A Delsarte–Yudin test of an eigenspace embedding of the M22 graph as a ground state of exp(−2r)/r on S²⁰

N = 77 classical particles lie on the unit sphere in ℝ²¹, and r is the chord between two. The energy E sums exp(−2r)/r over all 2926 pairs, and E₀ is its minimum. The candidate is the vertices of the M22 graph, which is distance-regular with intersection array {16, 15; 1, 4}, projected on the eigenspace −6 of its adjacency matrix and normalized.

Bounds are rounded outwards (lower ones down, upper ones up). Unlike other decimals, differences from a bound (also as percentages) use its printed value, and shares of the slack are rounded so that they add up.

A vertex has 16, 60 others at graph distances 1, 2. The eigenvalue equation for the inner products t_i at distance i reads 16t₁ = −6, 1 + 15t₂ = −6t₁, so they are −3/8, 1/12. Their squares sum to 11/3 over all vertices, which confirms the dimension 77/(11/3) = 21.

Write exp(−2r)/r as f(t), with t = x·y = 1 − r²/2. The zonal polynomials of S²⁰ are P₁ = t, P₂ = (21t² − 1)/20, P₃ = (23t³ − 3t)/20, P₄ = (575t⁴ − 138t² + 3)/440, … Decimals are calculated from unrounded values, and then rounded.
t | partners n | f | P₂ | P₃ | P₄
−3/8 | 16 | 0.02187469 | 25/256 | −9/2048 | −375/32768
1/12 | 60 | 0.04923844 | −41/960 | −409/34560 | 3901/829440
So E/N = ½ Σ n f = 1.652151. The candidate's structure factors S_k = 1 + Σ n P_k are S₁ = 0, S₂ = 0, S₃ = 253/1152, S₄ = 60775/55296, so it's a 2-design. Any configuration's S_k are sums of squares, and for h = Σ c_k P_k,
2E/N = 77c₀ − h(1) + Σ n (f − h) + Σ_(k≥1) c_k S_k.
A bound needs h ≤ f and c₁, c₂, … ≥ 0.

Interpolating f at its own −3/8, −3/8, 1/12, 1/12 gives Newton coefficients 0.02187469, 0.03433629, 0.05534496, 0.06911119, and h = 0.04655326 + 0.09025883 P₁ + 0.09658961 P₂ + 0.06009669 P₃. It proves E₀/N ≥ 1.64555, and misses the candidate by (c₃S₃)/2 ≈ 0.00660.

In an ideal 3-design, the 76 partners would have Σt = −1, Σt² = 8/3, Σt³ = −1. Gauss quadrature puts them at the roots of 33t² + 12t − 1, that is at −0.4335, 0.0699, with weights 12.54, 63.46. Let h touch f nearby. The divided differences of f at −3/7, −3/7, 1/14, 1/14 are
order 0: 0.02013032, 0.02013032, 0.04807177, 0.04807177
order 1: 0.03086413, 0.0558829, 0.09643487
order 2: 0.05003753, 0.08110394
order 3: 0.06213282
Newton's products expand as
t + 3/7 = 3/7 + P₁
(t + 3/7)² = 34/147 + (6/7) P₁ + (20/21) P₂
(t + 3/7)²(t − 1/14) = 25/1029 + (285/1127) P₁ + (110/147) P₂ + (20/23) P₃
So h = 0.04644066 + 0.08946583 P₁ + 0.09414874 P₂ + 0.05402854 P₃. The slack f − h = (t + 3/7)²(t − 1/14)² f⁽⁴⁾(ξ)/24 is nonnegative, like every derivative of f. Hence E₀/N ≥ (77c₀ − h(1))/2 ≈ (77 × 0.04644066 − 0.2840838)/2, and
1.64592 ≤ E₀/N ≤ 1.65216.

These bounds differ by 0.00624, which is 4.1% of the 0.154 saved over random positions. Of the slack, 3.4% comes from t = −3/8, 1.3% from t = 1/12 and 95.3% from S₃. The candidate is not a ground state: numerical descent reaches a verified E/N ≤ 1.65141, which is below the candidate's E/N by 0.000741, or 12% of the gap. So 1.64592 ≤ E₀/N ≤ 1.65141.

Lower degrees give 1.54 (degree 1, contacts at −0.013) and 1.612 (degree 2, contacts at −1, 0.022).